Weighted Anderson clusters for the spin-(1, 3/2) Heisenberg bond-alternating chain

Each cell n ∈ ℤ has spins aₙ and bₙ of lengths 1 and 3/2 (ħ = 1), and

H = Σₙ [aₙ·bₙ + 0.75 bₙ·aₙ₊₁].

Bound the ground-state energy per cell, e, by sharing each coupling among its copies in a finite cluster, equally and then optimally.

Gaps and percentage ranges come from the printed, rounded bounds, and the ranges are rounded outwards (lower ends down, upper ends up).

If the translates of K add up to H, then e is at least K's lowest level. All bounds are verified and rounded outwards. On the consecutive sites b₁, a₂, b₂, equal shares give

K = a₂·b₂ + (3/4) b₁·a₂.

For total spin 2, with b₁ + a₂ of length ½, 3/2 or 5/2, the matrix is [[−19/8, √10/2, 0], [√10/2, −19/20, 3√14/10], [0, 3√14/10, −7/40]]. The sectors of K begin at −1.75 for total spin 0 (1 multiplet), −2.661 for 1 (3), −3.517 for 2 (3), (7 − √457)/16 ≈ −0.899 for 3 (2) and 2.625 for 4 (1). The lowest is a root of 256λ³ + 896λ² − 236λ − 777. So e ≥ −3.517.

On the consecutive sites b₁, a₂, b₂, a₃, b₃ (written b₁…b₃), equal shares give

K = (1/2) (a₂·b₂ + a₃·b₃) + (3/8) (b₁·a₂ + b₂·a₃).

The lowest sectors of K begin at −2.957 for total spin ½ (15 multiplets), −3.226 for 3/2 (24), −3.4623 for 5/2 (24) and −2.396 for 7/2 (18). So e ≥ −3.463.

The lowest multiplet has ⟨a₂·b₂⟩ = −2.03 and ⟨a₃·b₃⟩ = −2.18; ⟨b₁·a₂⟩ = −1.92 and ⟨b₂·a₃⟩ = −1.71. To first order, moving part of a positive coupling to a copy with a higher mean raises the level. Optimizing and rounding gives

K = 0.5 a₂·b₂ + 0.5 a₃·b₃ + 0.3 b₁·a₂ + 0.45 b₂·a₃.

The lowest sectors of K begin at −3.006 for total spin ½, −3.236 for 3/2, −3.454 for 5/2 and −2.459 for 7/2. So e ≥ −3.454.

Matrix-product states of bond dimension χ give e ≤ −3.308 (χ = 2), −3.385 (χ = 4) and −3.398 (χ = 8 to 48). For 7 of the 12 clusters tried, picked by their results, the table has the lower bound with equal shares, that level's total spin, and the bound with optimized shares. A gap is the distance to −3.398 as a fraction of |e| ≈ 3.398.

cluster | spins | states | equal shares | total spin | gap | optimized | gap | time
b₁a₂b₂ | 3 | 48 | −3.517 | 2 | 3.5% | −3.517 | 3.5% | 0.01 s
a₁…b₂ | 4 | 144 | −3.611 | 1 | 6.3% | −3.516 | 3.5% | 0.02 s
b₁…b₃ | 5 | 576 | −3.463 | 5/2 | 1.9% | −3.454 | 1.6% | 0.03 s
a₁…b₃ | 6 | 1728 | −3.530 | 3/2 | 3.9% | −3.451 | 1.6% | 0.06 s
a₁…a₄ | 7 | 5184 | −3.635 | ½ | 7.0% | −3.451 | 1.6% | 0.2 s
b₁…b₄ | 7 | 6912 | −3.442 | 3 | 1.3% | −3.431 | 0.97% | 0.2 s
a₁…b₄ | 8 | 20736 | −3.495 | 2 | 2.9% | −3.428 | 0.88% | 1 s

So −3.428 ≤ e ≤ −3.398. The lower bound comes from the row a₁…b₄, whose shares are listed below. The cluster a₁…a₄, which cuts b₀·a₁ on the left and a₄·b₄ on the right, leaves an optimized gap of 0.053, which is 1.6 times the 0.033 of b₁…b₄, which cuts a₁·b₁ on the left and b₄·a₅ on the right. On a₁…b₃ optimizing gains 0.079. With the rest kept equal, reweighting aₙ·bₙ alone recovers 99% of the unrounded gain; bₙ·aₙ₊₁ alone, 0.2% (separate gains need not add up).

On a₁…b₄, the rounded shares below, listed from left to right, prove e ≥ −3.428. At the optimum, some state of the lowest level gives all copies of a term one mean. The means are uncertified.

term | copies' means at equal shares | new shares | common mean at the optimum | trial state
aₙ·bₙ | −2.40, −1.95, −1.92, −2.05 | 0.02, 0.3, 0.45, 0.23 | −2.081 | −2.074
bₙ·aₙ₊₁ | −1.85, −1.93, −1.87 | 0.17, 0.35, 0.23 | −1.795 | −1.766

The classical energy is −2.625, so fluctuations deepen it by 29.4 to 30.6%. Linear spin-wave theory gives −3.3628, above [−3.428, −3.398].

With coupling J on bₙ·aₙ₊₁, the cluster b₁…b₃ has these rounded best shares. The upper bounds use χ ≤ 16.

J | equal-share bound | shares of aₙ·bₙ | bₙ·aₙ₊₁ | e ≥ | e ≤
0.375 | −2.853 | 0.46, 0.54 | 0.14, 0.235 | −2.847 | −2.812
1.125 | −4.187 | 0.55, 0.45 | 0.5, 0.625 | −4.176 | −4.107
1.5 | −4.971 | 0.6, 0.4 | 0.7, 0.8 | −4.959 | −4.881
2.25 | −6.643 | 0.65, 0.35 | 1.15, 1.1 | −6.629 | −6.540